Delsarte–Yudin bounds for 38 particles on the sphere S² with the Riesz repulsion 1/r²

N = 38 classical particles lie on the unit sphere in ℝ³, and r is the chord between two. The energy E sums 1/r² over all 703 pairs, and E₀ is its minimum.

Bounds are rounded outwards (lower ones down, upper ones up). Gaps come from the printed bounds, and shares of the gap are rounded so that they add up.

With t = x·y = 1 − r²/2, a pair has f(t) = 1/(2 − 2t). The zonal polynomials of S² are P₁ = t, P₂ = (3t² − 1)/2, P₃ = (5t³ − 3t)/2, P₄ = (35t⁴ − 30t² + 3)/8, P₅ = (63t⁵ − 70t³ + 15t)/8, P₆ = (231t⁶ − 315t⁴ + 105t² − 5)/16, … By the addition theorem, each structure factor S_k = 1 + (1/19) Σ_pairs P_k(t) is a sum of squares. For h = Σ c_k P_k,
E = 722 c₀ − 19 h(1) + Σ_pairs (f − h) + 19 Σ_(k≥1) c_k S_k,
so E₀ ≥ 722 c₀ − 19 h(1) if h ≤ f and c₁, c₂, … ≥ 0.

Where should h touch f? The uniform moments are ⟨t^j⟩ = 0, 1/3, 0, 1/5, 0, 1/7, 0, 1/9, 0, … If S₁ to S_m vanished, a particle's 37 partners would have Σ t^j = 38⟨t^j⟩ − 1 = −1, 35/3, −1, 33/5, −1, 31/7, −1, 29/9, −1, … up to j = m. Rule m, the Gauss or Radau quadrature for these sums, puts w partners at each root t of a polynomial. As f's derivatives are nonnegative, its Hermite interpolant there is an h ≤ f. Each has c_k ≥ 0, and proves E₀ ≥ 19 Σ w f. The last column is the rule's own 1 + Σ w P_(m+1)(t), which no real configuration can make negative. The table skips some m, and its entries are calculated from the unrounded t and w.
m | polynomial | t (w) | f(t) | lower bound | S_(m+1)
1 | 37t + 1 | −1/37 (37) | 0.4868 | 342 | −17
2 | (t + 1)(27t − 8) | −1 (9.23), 8/27 (27.77) | 0.2500, 0.7105 | 418 | −19
3 | 51t² + 3t − 16 | −0.590 (18.42), 0.531 (18.58) | 0.3144, 1.067 | 486 | −13
4 | (t + 1)(40t² − 13t − 8) | −1 (4.08), −0.313 (18.84), 0.638 (14.08) | 0.2500, 0.3807, 1.382 | 525.4 | −13
5 | 145t³ + 15t² − 81t − 3 | −0.783 (10.16), −0.037 (16.29), 0.717 (10.55) | 0.2804, 0.4822, 1.764 | 556.8 | −9.5
7 | 385t⁴ + 70t³ − 300t² − 30t + 27 | −0.869 (6.25), −0.375 (11.76), 0.273 (11.9), 0.789 (7.09) | 0.2676, 0.3637, 0.6878, 2.365 | 587.0 | −6.6
8 | (t + 1)(567t⁴ − 112t³ − 378t² + 48t + 27) | −1 (1.41), −0.740 (7.89), −0.224 (11.11), 0.357 (10.32), 0.804 (6.28) | 0.2500, 0.2873, 0.4086, 0.7782, 2.552 | 592.93 | −5.2
9 | 819t⁵ + 315t⁴ − 770t³ − 210t² + 135t + 15 | −0.917 (3.98), −0.590 (8.14), −0.101 (9.98), 0.412 (9.07), 0.812 (5.83) | 0.2608, 0.3145, 0.4540, 0.8498, 2.660 | 595.53 | −1.5
10 | (t + 1)(462t⁵ + 105t⁴ − 420t³ − 70t² + 70t + 5) | −1 (0.7), −0.861 (4.49), −0.533 (7.81), −0.069 (9.48), 0.422 (8.76), 0.813 (5.76) | 0.2500, 0.2687, 0.3262, 0.4679, 0.8654, 2.677 | 595.86 | 5.2
At m = 11, 231t⁶ + 693t⁵ − 630t³ − 105t² + 105t + 10 has a root outside (−1, 1). Rule 10 has S₁₂ = 8.5, S₁₃ = −4.8, S₁₄ = −0.27, S₁₅ = 0.49, S₁₆ = 0.28.

For an explicit h of degree 5, round the nodes to −0.8, −0.8, 0, 0, 0.7, 0.7 (doubled where h is tangent). Calculated unrounded and shown to 4 decimals, f's divided differences are
order 0: 0.2778, 0.2778, 0.5, 0.5, 1.6667, 1.6667
order 1: 0.1543, 0.2778, 0.5, 1.6667, 5.5556
order 2: 0.1543, 0.2778, 1.6667, 5.5556
order 3: 0.1543, 0.9259, 5.5556
order 4: 0.5144, 3.0864
order 5: 1.7147
h = 0.2778 + 0.1543(t + 0.8) + 0.1543(t + 0.8)² + 0.1543(t + 0.8)²t + 0.5144(t + 0.8)²t² + 1.7147(t + 0.8)²t²(t − 0.7)
= 0.5 + 0.5t − 0.0377t² + 0.1543t³ + 2.0576t⁴ + 1.7147t⁵
= 0.8989 + 1.3275 P₁ + 1.1506 P₂ + 0.8238 P₃ + 0.4703 P₄ + 0.2177 P₅.
Here f − h = (t + 0.8)²t²(t − 0.7)² f⁽⁶⁾(ξ)/720 ≥ 0, h(1) = 4.889 and E₀ ≥ 556.

Rule 10 violates S₁₃ ≥ 0. Linear programs go further, with h ≤ f proved in interval arithmetic.
degree | k > 10 held at S_k ≈ 0 | nearest shells t (w) with w ≥ 0.01, uncertified | lower bound | next S_k ≤ −0.002 (k ≤ 30) | seconds
13 | 13 | −0.057 (9.16), 0.424 (8.68), 0.813 (5.75) | 595.91 | S₁₄ = −5.0 | 0.04
14 | 13, 14 | −0.017 (7.56), 0.429 (8.48), 0.814 (5.72) | 595.98 | S₁₅ = −4.5 | 0.04
15 | 13, 14, 15 | 0.131 (3.45), 0.44 (7.87), 0.814 (5.69) | 596.08 | S₁₆ = −2.6 | 0.04
16 | 13, 14, 15, 16 | 0.23 (3.2), 0.452 (7.03), 0.815 (5.66) | 596.14 | S₁₇ = −2.8 | 0.05
30 | 13, 14, 15, 16, 17, 19, 24, 26, 27, 28 | 0.344 (5.03), 0.49 (4.28), 0.815 (5.61) | 596.27 | – | 0.09

The best of 1000 numerical descents has, numerically, the point group D6d, 4 kinds of site (12 + 12 + 12 + 2) and the Delaunay coordinations 5 (×12), 6 (×26), with t from −1 to 0.836. Its verified energy gives 596.27 ≤ E₀ ≤ 597.74. Relative to the upper bound, the gap is 43% at degree 1, 30% at 2, 19% at 3, 12% at 4, 6.8% at 5, 1.8% at 7, 0.80% at 8, 0.37% at 9, 0.31% at 10, 0.31% at 13, 0.29% at 14, 0.28% at 15, 0.27% at 16 and 0.25% at 30.

Of the remaining gap of 1.47, Σ (f − h) supplies 54.5% (all shares are uncertified, and from unrounded values). Here the trial's pairs are assigned to the relaxed optimum's nearest shell in t, for the first 7 of 11:
r | partners, relaxed | partners, trial | share of gap
0.608 | 5.61 | 5.68 | 40.1%
1.010 | 4.28 | 4.42 | 4.9%
1.145 | 5.03 | 4.11 | under 0.1%
1.244 | 0.18 | 1.26 | 0.1%
1.451 | 6.52 | 5.68 | 0.3%
1.562 | 2.38 | 3.16 | under 0.1%
1.613 | 1.69 | 0.63 | under 0.1%
The S_k supply 45.5%, with 11.0% from those that the next table leaves out. Forbidding P_k at degree 30 adds the last column to the relative gap. A 0 means zero within the solvers' tolerance.
k | c_k | relaxed S_k | trial S_k | share of gap | loss
1 | 1.74 | 0 | 0 | 0% | 64%
2 | 1.76 | 0 | 0.00046 | 1.1% | 39%
7 | 0.303 | 0 | 0.029 | 11.3% | 2.9%
8 | 0.134 | 0 | 4.4×10⁻⁵ | under 0.1% | 1.3%
9 | 0.0484 | 0 | 0.20 | 12.9% | 0.45%
10 | 0 | 0.12 | 0.73 | 0% | 0
11 | 0 | 7.2 | 5.9 | 0% | 0
12 | 0 | 2.4 | 2.2 | 0% | 0
13 | 0.0148 | 0 | 0.0043 | 0.1% | 0.039%
14 | 0.0129 | 0 | 0.55 | 9.1% | 0.036%

No slack term can exceed the gap, so a ground state has every r ≥ 0.37 (by interval bounds on the last f − h; the trial's least is 0.573) and S₁ ≤ 1.47/(19c₁) ≤ 0.045, or |Σx| ≤ 1.4.